Bosons with pair hopping on the chain of linked triangles at filling 1/2

Each site of the infinite chain of linked triangles (each triangle has a base AA and a tip B, and a link joins each base to the next) holds any number of bosons, n = b†b. An A site (2/3 of all) has 1 tip bond, 1 base bond and 1 link bond, and a B site has 2 tip bonds.
H = −Σ_tip K_ij − ½ Σ_base K_ij − 0.1 Σ_link K_ij + Σ u_i, with K_ij = b_i†b_j + (1/3)b_i†²b_j² + h.c. and u = (3/2)n(n − 1).
Bound e, the lowest energy per site at mean density ⟨n⟩ = 1/2.

Bounds and percentage ranges are rounded outwards (lower ends down, upper ends up). Gaps and other percentages come from the printed numbers.

Anderson's bound writes H as a sum of overlapping cluster Hamiltonians h, each at least its lowest level. A chemical potential handles the density: replacing u by v = u + n shifts e by 0.5. Each h conserves N = Σ n, so small N can be diagonalized (levels at or near the minimum are rounded down, to certified floors). For the tail of large N, h is bounded by a sum of one-site floors, since K_ij ≤ κ_i + κ_j with κ = (2/3)n + (1/3)n².
A tip bond, from A to B, has h = −K₁₂ + (5/8)v₁ + ½v₂. On |0, 2⟩, |1, 1⟩, |2, 0⟩ it is [5/2, −√2, −2/3; −√2, 9/8, −√2; −2/3, −√2, 25/8]. For N = 0…3 the lowest levels are 0, −0.43946, −0.4381, 0.0924. For whole n the floor is (29/48)n² − (47/48)n ≥ n − 37/24 on A and (5/12)n² − (11/12)n ≥ n − 13/6 on B, so h ≥ N − 89/24, which is at least 0.29166 from N = 4 on.
A base bond has h = −½K₁₂ + (5/16)(v₁ + v₂). On |1, 1⟩, |2, 0⟩ (symmetrized) it is [5/8, −1; −1, 59/48]. For N = 0…2 the lowest levels are 0, −0.18751, −0.1175. For whole n the floor is (29/96)n² − (47/96)n ≥ 0.3n − 0.4875 on each end, so h ≥ 0.3N − 0.975, which is at least −0.075 from N = 3 on.
A link bond has 0.2 times the h of a base bond.
So e ≥ −0.5 + 2/3 × (−0.43946) + 1/3 × (−0.18751) + 1/3 × (−0.03751) ≥ −0.8680.

Trial states bound e from above. The best Gutzwiller product of one-site states that was found has probabilities P(0), P(1), … ≈ 0.580, 0.371, 0.046, 0.003, <0.001, … with |⟨b⟩| = 0.67 on A, and 0.522, 0.408, 0.065, 0.005, <0.001, … with |⟨b⟩| = 0.73 on B. From its unrounded amplitudes, on-site energy 0.1951 and hopping −0.89898 give e ≤ −0.7038. Products of clusters of 2 sites, holding 1/2 of the tip bonds and 1/2 of the link bonds, give −0.7142. Matrix-product states of bond dimension 2, 4, 8 and 12 give −0.7680, −0.7744, −0.7747 and −0.7747.

In the table, a cluster's bonds first have equal weights within a class, each with its share of its ends. Then each u, n and bond gets its own weight. The chemical potential is optimized for every entry. Sectors up to the listed N (lower for a row's smaller clusters) are certified one by one, on symmetric states, which hold the lowest level by Perron–Frobenius. A star is all the bonds at one site. A double star is a bond and every bond that touches it. A star's rim is the bonds among its tips. 'With all neighbours' adds every adjacent site, and all bonds among them. A ball of radius 2 has the sites within two steps of one, and their bonds. An asterisk means that the tail's floor is reached, so a higher N could do better. Gaps from the reweighted bounds to −0.7747 are relative to T = 0.881, the size of the hopping energy in the matrix-product state.
clusters | sites | N ≤ | states in the largest sector | e ≥ (equal) | e ≥ (reweighted) | gap | seconds
bonds | 2, 2, 2 | 24 | 25 | −0.8680 | −0.8667 | 10% | 0.2
triangles + link bonds | 3, 2 | 7 | 20 | −0.7938 | −0.7910 | 1.9% | 0.07
stars | 4, 3 | 13 | 560 | −0.7902 | −0.7895* | 1.7% | 1
stars with their rims | 4, 3 | 17 | 1140 | −0.7889 | −0.7868* | 1.4% | 2
triangles with all neighbours | 5 | 21 | 6358 | −0.7857 | −0.7823 | 0.86% | 4
double stars | 4, 5, 6 | 25 | 71253 | −0.7879 | −0.7825 | 0.89% | 60
bonds with all neighbours | 4, 5, 6 | 15 | 7752 | −0.7855 | −0.7818 | 0.81% | 5
balls of radius 2 | 7, 5 | 17 | 100947 | −0.7833 | −0.7790 | 0.49% | 220

Once averaged over the lattice's symmetries, a state has the same ⟨n⟩, ⟨u⟩ and ⟨K⟩ throughout each class, and reweighting exploits that. The optimum of the equally weighted balls of radius 2 has these uncertified averages (leaving out a cluster whose bonds' best weights are nearly 0, where any missing share lies):
part | averages | its best share of the class's u or K
α: 1 A site of degree 3 | ⟨n⟩ = 0.45, ⟨u⟩ = 0.08 | 0.35
β: 1 B site of degree 2 | ⟨n⟩ = 0.56, ⟨u⟩ = 0.13 | 0.67
γ: 1 A site of degree 3 | ⟨n⟩ = 0.45, ⟨u⟩ = 0.08 | 0.31
δ: 1 A site of degree 3 | ⟨n⟩ = 0.46, ⟨u⟩ = 0.08 | 0.18
ε: 1 A site of degree 1 | ⟨n⟩ = 0.16, ⟨u⟩ = 0.01 | 0.01
ζ: 1 B site of degree 2 | ⟨n⟩ = 0.56, ⟨u⟩ = 0.13 | 0.32
η: 1 A site of degree 2 | ⟨n⟩ = 0.47, ⟨u⟩ = 0.09 | 0.14
1 tip bond α–β | ⟨K⟩ = 1.03 | 0.36
1 base bond α–γ | ⟨K⟩ = 0.91 | 0.68
1 link bond α–δ | ⟨K⟩ = 0.61 | 0.69
1 tip bond β–γ | ⟨K⟩ = 1.02 | 0.31
1 link bond γ–ε | ⟨K⟩ = 0.47 | 0.30
1 tip bond δ–ζ | ⟨K⟩ = 1.04 | 0.17
1 base bond δ–η | ⟨K⟩ = 0.94 | 0.31
1 tip bond ζ–η | ⟨K⟩ = 1.05 | 0.15
After reweighting, ⟨u⟩ = 0.08 to 0.09 on A sites, ⟨u⟩ = 0.14 on B sites, ⟨K⟩ = 1.06 on tip bonds, ⟨K⟩ = 0.94 on base bonds and ⟨K⟩ = 0.67 on link bonds. Leaving the weights of n, of u or of the bonds unoptimized gives −0.7824, −0.7803 or −0.7811. With all weights free, also making equivalent sites agree on every P(n) up to n = 4 adds nothing visible. Thus −0.7790 ≤ e ≤ −0.7747, and the Gutzwiller bound is too high by 8.0% to 8.6% of T.

With the hopping scaled by s, using reweighted stars with their rims:
s | e ≥ | Gutzwiller e ≤ | its largest |⟨b⟩|
1/4 | −0.1644 | −0.1259 | 0.59
1/2 | −0.3573 (limited by the tail) | −0.2901 | 0.66
3/4 | −0.5672 (limited by the tail) | −0.4865 | 0.70
5/4 | −1.0120 (limited by the tail) | −0.9340 | 0.74
As e is concave in s, the true hopping energy at s = 1 is at least (−1.012 + 0.7747)/0.25 = −0.9492 and at most (−0.7747 + 0.3573)/0.5 = −0.8348.